Barta's bound for the XXZ model on a 20-site fragment of the simple cubic lattice

For 20 spins 1/2, H = Σ (SᵢˣSⱼˣ + SᵢʸSⱼʸ + 0.5 SᵢᶻSⱼᶻ) over 35 bonds: 1–2, 1–4, 1–7, 2–3, 2–5, 2–8, 3–6, 3–9, 4–5, 4–10, 5–6, 5–11, 6–12, 7–8, 7–10, 7–15, 8–9, 8–11, 8–16, 9–12, 9–17, 10–11, 10–13, 10–18, 11–12, 11–19, 12–14, 12–20, 15–16, 15–18, 16–17, 16–19, 17–20, 18–19, 19–20. Bound the lowest energy E with total Sᶻ = 0, and the step from E to the lowest energy with Sᶻ = 1.

Bounds are rounded outwards (lower ones down, upper ones up) unless marked “about”, and the stars' minima are rounded down. Errors and the step's range come from the printed bounds.

Rotating the sublattice {1,3,5,8,10,12,15,17,19} by π about z (Marshall) makes every exchange element −1/2, so E ≥ min Hψ/ψ for any ψ > 0 on the 184,756 configurations with 10 spins down. If a counts antiparallel bonds, ψ = 1 has Hψ/ψ = 4.375 − 0.75a. As a is at most 34 and averages 35×2×10×10/(20×19) = 350/19, −21.125 ≤ E ≤ −9.440.

Take ψ = tᵃ with t = 1.17. Exchanging an antiparallel bond's spins adds −½t^(the change in a) to the diagonal energy. The worst configuration at 13 of the 25 values of a:
a | configurations | down spins of the worst | Hψ/ψ
34 | 4 | {1,3,5,8,10,12,13,15,17,19} | −4.125 − ½(7t⁻⁴ + 13t⁻⁵ + 5t⁻⁶ + 7t⁻⁷ + 2t⁻⁸) ≥ −11.384
31 | 8 | {1,3,5,7,8,10,12,15,17,19} | −3.375 − ½(3t⁻² + 2t⁻³ + 5t⁻⁴ + 11t⁻⁵ + 6t⁻⁶ + 3t⁻⁷ + t⁻⁸) ≥ −10.750
29 | 88 | {2,4,6,7,11,12,13,16,17,18} | −2.875 − ½(2t + 4 + t⁻² + 6t⁻³ + 4t⁻⁴ + 7t⁻⁵ + 4t⁻⁶ + t⁻⁷) ≥ −11.894
27 | 388 | {1,3,5,7,11,12,13,16,17,18} | −2.375 − ½(3 + 6t⁻¹ + 6t⁻² + 8t⁻³ + 4t⁻⁴) ≥ −12.196
25 | 1740 | {1,3,5,7,11,12,13,15,17,19} | −1.875 − ½(t⁴ + t³ + t² + t + 3 + 4t⁻¹ + 3t⁻² + 7t⁻³ + 4t⁻⁴) ≥ −12.440
23 | 6200 | {1,3,5,7,11,13,14,15,17,19} | −1.375 − ½(t³ + 3t² + t + 4 + 8t⁻¹ + 4t⁻² + 2t⁻³) ≥ −12.319
21 | 16,424 | {1,2,5,9,11,12,13,15,17,18} | −0.875 − ½(12t + 9) ≥ −12.395
19 | 26,136 | {1,4,6,8,9,11,12,13,16,19} | −0.375 − ½(4t³ + 3t² + 7t + 3 + 2t⁻¹) ≥ −12.082
17 | 24,792 | {2,3,4,8,9,10,14,16,17,18} | 0.125 − ½(t⁵ + 3t⁴ + t³ + 4t² + 5t + 3) ≥ −11.746
15 | 12,632 | {5…12,15,18} | 0.625 − ½(2t⁵ + t⁴ + 5t³ + 5t² + 2t) ≥ −11.101
13 | 3616 | {1,2,5,7,8,11,14,15,16,19} | 1.125 − ½(t⁷ + 3t⁵ + 2t⁴ + 2t³ + 3t² + 2t) ≥ −10.364
11 | 564 | {1,2,4,5,7,8,9,15,16,17} | 1.625 − ½(2t⁶ + 2t⁵ + 3t⁴ + 3t³ + t) ≥ −8.931
9 | 76 | {1,2,4,5,7,8,10,11,13,14} | 2.125 − ½(t⁶ + 6t⁵ + t⁴ + t²) ≥ −7.357
The other values of a give at least −12.394, so E ≥ −12.440. Raising t worsens the row a = 21, and lowering it a = 25. Numerically, those values of a hold 14% and 7.0% of the true state's weight.

For comparison, a star of d bonds with Sᶻ = m has its lowest level at −Δ/4 − ½√((d+1)²/4 + (Δ² − 1)m²) if |m| ≤ (d − 1)/2, where Δ = 0.5 is the zz coupling. Its polarized states, at Δd/4, lie higher. H is the sum of the stars of 3, 4 and 5 bonds around {1,3,5,8,10,12,15,17,19}, with the minima −0.125 − 4/4, −0.125 − ½√(2.5² − 0.75×0.5²) and −0.125 − 6/4, so E ≥ −4×1.125 − 2×1.357 − 3×1.625 = −12.089.

The eigenvector certifies −10.81743 ≤ E ≤ −10.81742. Barta's and Rayleigh's bounds, each optimized, with parameters counted after symmetry and errors relative to that upper end:
  tᵃ (1 parameter, 0.3 s): −12.419 (15%) and −10.603 (2.0%)
  a factor per bond (13 parameters, 0.5 s): −11.932 (10%) and −10.675 (1.3%)
  + pairs at distance 2 (36 parameters, 2 s): −11.567 (6.9%) and −10.776 (0.38%)
  + all pairs (55 parameters, 5 s): −11.344 (4.9%) and −10.796 (0.20%)
Rayleigh's best t is about 1.205, and at its unrounded value Barta's bound is about −12.7.

With 9 spins down, such functions give [−11.281, −10.684]. So by them alone the step lies between −11.281 + 10.796 = −0.485 and −10.684 + 11.344 = 0.66, which doesn't even show its sign. That sector's eigenvector certifies [−10.70790, −10.70789], and the two eigenvectors narrow the difference to [0.10952, 0.10954].